Freezing one spin at a time: a lower bound for a 12-site piece of the triangular lattice in the Hubbard model

The sites, with one orbital each, lie on a triangular grid:

 1   2   3       4   5
       6   7   8   9
        10      11  12

The 18 nearest-neighbour bonds are 1–2–3, 4–5, 6–7–8–9, 11–12, 2–6, 3–6, 3–7, 4–8, 4–9, 5–9, 6–10, 7–10, 8–11, 9–11 and 9–12. The Hamiltonian is H = −t Σ hᵢⱼ + Σ εᵢnᵢ + U Σ nᵢ↑nᵢ↓, where hᵢⱼ = Σσ (c†ᵢσ cⱼσ + h.c.) hops along a bond. Here t = −1 and U = 1, so energies are in units of |t|. The site energy εᵢ is 3 on site 8, and 0 elsewhere.

We bound E₀, the lowest energy of this finite lattice model with six electrons, from below using only 12×12 matrices.

Bounds are rounded outwards (lower ones down, upper ones up), unless marked “about”. Gaps and percentages come from the printed numbers.

The one-electron levels are −1.864, −1.582, −1.550, −1.267, −1, −0.757, 0, 0.956, 1, 1.622, 2.945 and 4.497, so six free electrons close a shell below a gap of 0.283. Minimizing the one-body part and the interaction separately gives about −9.992. From above, the best determinant found, with Sᶻ = 1, gives −8.9736 and a Lanczos vector of spin 0 over 48,400 determinants gives E₀ ≤ −9.0650, a correlation energy of 0.0914.

Every multiplet has a state with three electrons of each spin. Write H = H↑ + H↓, where H↑ has the up spins' one-body terms and half of the interaction. The down electrons don't move in H↑ (a Falicov–Kimball model), so its minimum is found by freezing them on three sites, raising those by 0.5, and filling the lowest three levels. H↓ has the same minimum. There are 220 patterns, in 146 symmetry classes, and all were bounded in interval arithmetic in <0.01 s. These are the lowest eight and the highest two. A bond is cut if just one of its ends holds a frozen electron.

frozen on | equivalent patterns | bonds cut | moving electrons there | energy ≥
{4, 8, 11} | 1 | 6 | 0.07 | −4.9383
{5, 8, 11} | 2 | 7 | 0.11 | −4.9119
{1, 4, 11} | 1 | 7 | 0.11 | −4.9076
{1, 4, 8} | 2 | 6 | 0.13 | −4.9075
{5, 8, 12} | 1 | 8 | 0.11 | −4.9021
{4, 5, 8} | 2 | 5 | 0.17 | −4.8937
{1, 5, 8} | 2 | 7 | 0.15 | −4.8908
{4, 5, 11} | 2 | 6 | 0.16 | −4.8907
{6, 7, 9} | 1 | 11 | 0.99 | −4.3780
{2, 6, 9} | 1 | 10 | 1.17 | −4.3181

With {4, 8, 11} frozen, the filled levels are −1.848, −1.570 and −1.520, and the next is −0.973. Before rounding, the filled levels add up to the table's first energy, so E₀ ≥ 2×(−4.9383) = −9.8766. That closes 12% of the distance from −9.992 to the upper bound and leaves 888% of the correlation energy.

Nothing yet makes the frozen and the moving electrons share one density, as the two spins do at Sᶻ = 0 in any multiplet. Adding Σ wᵢ(nᵢ↑ − nᵢ↓) to H↑ and subtracting it from H↓ leaves H unchanged, and keeps the halves mirror images. A moving electron now pays wᵢ and a frozen one −wᵢ. The table gives mean densities per spin and site for the pattern above, each rounded on its own, and tuned values of w, with w₁ = 0.

equivalent sites | frozen | moving | trial state | w
1 | 0 | 0.12 | 0.16 | 0
2 | 0 | 0.39 | 0.38 | 0.13
3 | 0 | 0.34 | 0.25 | 0.07
4, 11 | 1 | 0.02 | 0.13 | −0.02
5, 12 | 0 | 0.18 | 0.19 | −0.01
6 | 0 | 0.47 | 0.37 | 0.11
7 | 0 | 0.34 | 0.32 | 0.1
8 | 1 | 0.03 | 0.06 | −0.02
9 | 0 | 0.60 | 0.56 | 0.18
10 | 0 | 0.32 | 0.26 | 0.02

lowest patterns now | bonds cut | filled levels' sum ≥ | Σw over the pattern | energy ≥
{3, 6, 10} | 5 | −4.4314 | 0.2 | −4.6314
{6, 7, 10} | 4 | −4.4013 | 0.23 | −4.6313
{3, 6, 7} | 5 | −4.3509 | 0.28 | −4.6309
{1, 2, 3} | 3 | −4.4306 | 0.2 | −4.6306
{2, 6, 10} | 5 | −4.3697 | 0.26 | −4.6297
{5, 9, 12} | 5 | −4.4694 | 0.16 | −4.6294

So E₀ ≥ 2×(−4.6314) = −9.2628, and the gap shrinks by 76%, to 216% of the correlation energy. For other U and electron numbers N the same steps give:

U | N | a lowest pattern at w = 0 | bonds cut | E₀ ≥ | with tuned w | E₀ ≤ (determinant)
−4 | 6 | {6, 7, 9} | 11 | −17.905 | −17.303 | −16.338
0.5 | 6 | {4, 8, 11} | 6 | −9.920 | −9.516 | −9.451
2 | 6 | {4, 8, 11} | 6 | −9.822 | −9.096 | −8.477
4 | 6 | {4, 8, 11} | 6 | −9.755 | −9.004 | −8.123
8 | 6 | {4, 8, 11} | 6 | −9.680 | −8.930 | −8.024
16 | 6 | {4, 8, 11} | 6 | −9.607 | −8.881 | −8.019
1 | 2 | {4} | 3 | −3.724 | −3.594 | −3.537
1 | 4 | {4, 11} | 6 | −6.872 | −6.716 | −6.564
1 | 8 | {1, 4, 5, 8} | 6 | −11.997 | −11.329 | −11.032
1 | 10 | {1, 2, 7, 8, 10} | 8 | −13.385 | −12.528 | −12.154
1 | 12 | {1, 3, 5, 8, 10, 12} | 14 | −13.928 | −12.966 | −12.745